A spin-6 Bose gas with collision energies 7, 5, 0, 6, 3, 7, 7: bounds for all particle numbers

N bosons of spin f = 6 share one spatial mode, so each has 13 states. With n_F the number of pairs of total spin F = 0, 2, 4, 6, 8, 10, 12,
H = 7 n₀ + 5 n₂ + 6 n₆ + 3 n₈ + 7 n₁₀ + 7 n₁₂.
Bound the ground-state energy E_N for every N, and the energy per pair e = lim 2E_N/N².

Bounds are rounded outwards (lower ones down, upper ones up), and the certificate's constant and x_F terms down. Gaps and percentages come from the printed numbers, and pair fractions are rounded to sum to 1.

The energy per pair is linear in the fractions x_F of pairs with each F, and any condensate bounds it from above. In one Zeeman state the x_F are squared Clebsch–Gordan coefficients, and the energies are about 7 for |6⟩, 7 for |5⟩, 5.647 for |4⟩, 6.018 for |3⟩, 4.864 for |2⟩, 5.252 for |1⟩ and 5.451 for |0⟩. The lowest has x = (0, 0, 490/2431, 504/3553, 36/247, 1320/7429, 2475/7429). Among all superpositions of two Zeeman states, the following have the two lowest interior minima. The state √p |5⟩ + √(1 − p) |−2⟩ has at most 7 p² + 4.8643 (1 − p)² + 6.4071 p(1 − p), which is at most 4.359 at p = 0.304. The state √p |4⟩ + √(1 − p) |−4⟩ has at most (751/133) p² + (751/133) (1 − p)² + 6.8432 p(1 − p), which is at most 4.535 at p = 1/2. Varying all 13 amplitudes gives e ≤ 4.327, with x ≈ (0.0025, 0.0039, 0.2453, 0.0532, 0.2238, 0.2782, 0.1931).

For k = 1, …, 12, the rank-k multipole's square, N + 2 Σ R_k(F) n_F with the 6j symbol R_k(F) = 13{6 6 F; 6 6 k}, isn't negative. So G_k = Σ R_k(F) x_F ≥ −1/(N − 1), which tends to 0. Minimizing over the x_F under such conditions bounds e from below. Start from e ≥ 0 at x₄ = 1, and each time impose the violated one that gains most. Only the closest runners-up are named, and bounds come from the unrounded minima.
1. G₁ = (−42 x₀ − 39 x₂ − 32 x₄ − 21 x₆ − 6 x₈ + 13 x₁₀ + 36 x₁₂)/42 is −16/21 there. Imposing G₁ ≥ 0 gives e ≥ 3.294, at x₄ = 9/17 and x₁₂ = 8/17. In its place, G₉ (which was −0.35) would give 1.608, G₄ (which was −0.37) would give 1.533 and G₆ (which was −0.27) would give 1.476.
2. G₆ = (14212 x₀ − 1938 x₂ − 3800 x₄ + 5253 x₆ − 4710 x₈ + 5797 x₁₀ + 484 x₁₂)/14212 is −0.126 there. Imposing G₆ ≥ 0 gives e ≥ 3.918, at x₄ ≈ 0.4402, x₁₀ ≈ 0.2638 and x₁₂ ≈ 0.2960. In its place, G₉ (which was −0.19) would give 3.409, G₇ (which was −0.030) would give 3.379 and G₄ (which was −0.096) would give 3.356.
3. G₉ = (−9044 x₀ + 4522 x₂ − 3192 x₄ + 1505 x₆ + 2762 x₈ + 349 x₁₀ + 4 x₁₂)/9044 is −0.145 there. Imposing G₉ ≥ 0 gives e ≥ 4.221, at x₄ ≈ 0.2547, x₈ ≈ 0.2490, x₁₀ ≈ 0.3576 and x₁₂ ≈ 0.1387. In its place, G₄ (which was −0.11) would give 4.022.
4. G₂ = (770 x₀ + 609 x₂ + 280 x₄ − 105 x₆ − 370 x₈ − 275 x₁₀ + 484 x₁₂)/770 is −0.068 there. Imposing G₂ ≥ 0 gives e ≥ 4.302, at x₄ ≈ 0.250, x₆ ≈ 0.059, x₈ ≈ 0.222, x₁₀ ≈ 0.275 and x₁₂ ≈ 0.194. In its place, G₃ (which was −0.036) would give 4.258.
All 12 now hold. As Σ x_F = 1,
7 x₀ + 5 x₂ + 6 x₆ + 3 x₈ + 7 x₁₀ + 7 x₁₂ ≥ 4.3017 + 2.041 G₁ + 5.668 G₆ + 4.727 G₉ + 1.199 G₂ + 2.5993 x₀ + 0.0546 x₂,
so for every N, 4.3017 N(N − 1) − 13.635 N ≤ 2E_N ≤ 4.327 N(N − 1). This certificate is rounded. The unrounded one, which isn't printed, proves the stronger 4.302.

Unrounded, the best condensate has, for k ≤ 8, G₁ ≈ 0, G₂ ≈ 0.0020, G₃ ≈ 0.033, G₄ ≈ 0.0090, G₅ ≈ 0.17, G₆ ≈ 0.0019, G₇ ≈ 0.075, G₈ ≈ 0.19. With its energy rounded up to 4.327, the excess of 0.0253 over 4.3017 comes from the certificate's terms (multiplier times value in the unrounded state), led by 5.668·0.00186 for G₆ (42%), 2.5993·0.00247 for x₀ (25%), 4.727·0.000935 for G₉ (17%) and 1.199·0.00202 for G₂ (10%). The other 6% is rounding and smaller terms.

Any q of the bosons have at least the q-particle ground energy, so that energy per pair also bounds e. It can be taken for the plain H, or after subtracting the best multiples of the G_k.
q | levels | e ≥, plain | e ≥, with G_k | gap | time
2 | 7 | 0.000 | 4.302 | 2.5% | 1 ms
3 | 25 | 1.960 | 4.302 | 2.5% | 0.1 s
4 | 86 | 2.709 | 4.302 | 2.5% | 0.4 s
6 | 676 | 3.290 | 4.302 | 2.5% | 1 s
Gaps are shares of 69/13 − 4.327, the gain over the mean pair energy. So 4.302 ≤ e ≤ 4.327, with the lower bound from the unrounded certificate. With the energy capped at that upper bound, the linear program proves that the optimal condensate has x₀ ≤ 0.010 and a spin per boson, √(42 G₁), of at most 0.72.

At finite N, the bounds on E_N are:
N | ≥ (same certificate) | ≥ (linear program at this N) | ≤ (diagonalization) | ≤ (condensate)
4 | −1.5 | 11.1 | 16.3 | 26.0
5 | 8.9 | 22.1 | 28.9 | 43.3
6 | 23.6 | 36.7 | 49.4 | 65.0
8 | 65.9 | 80.4 | 99.9 | 121.2
9 | 93.5 | 109.4 | 132.1 | 155.8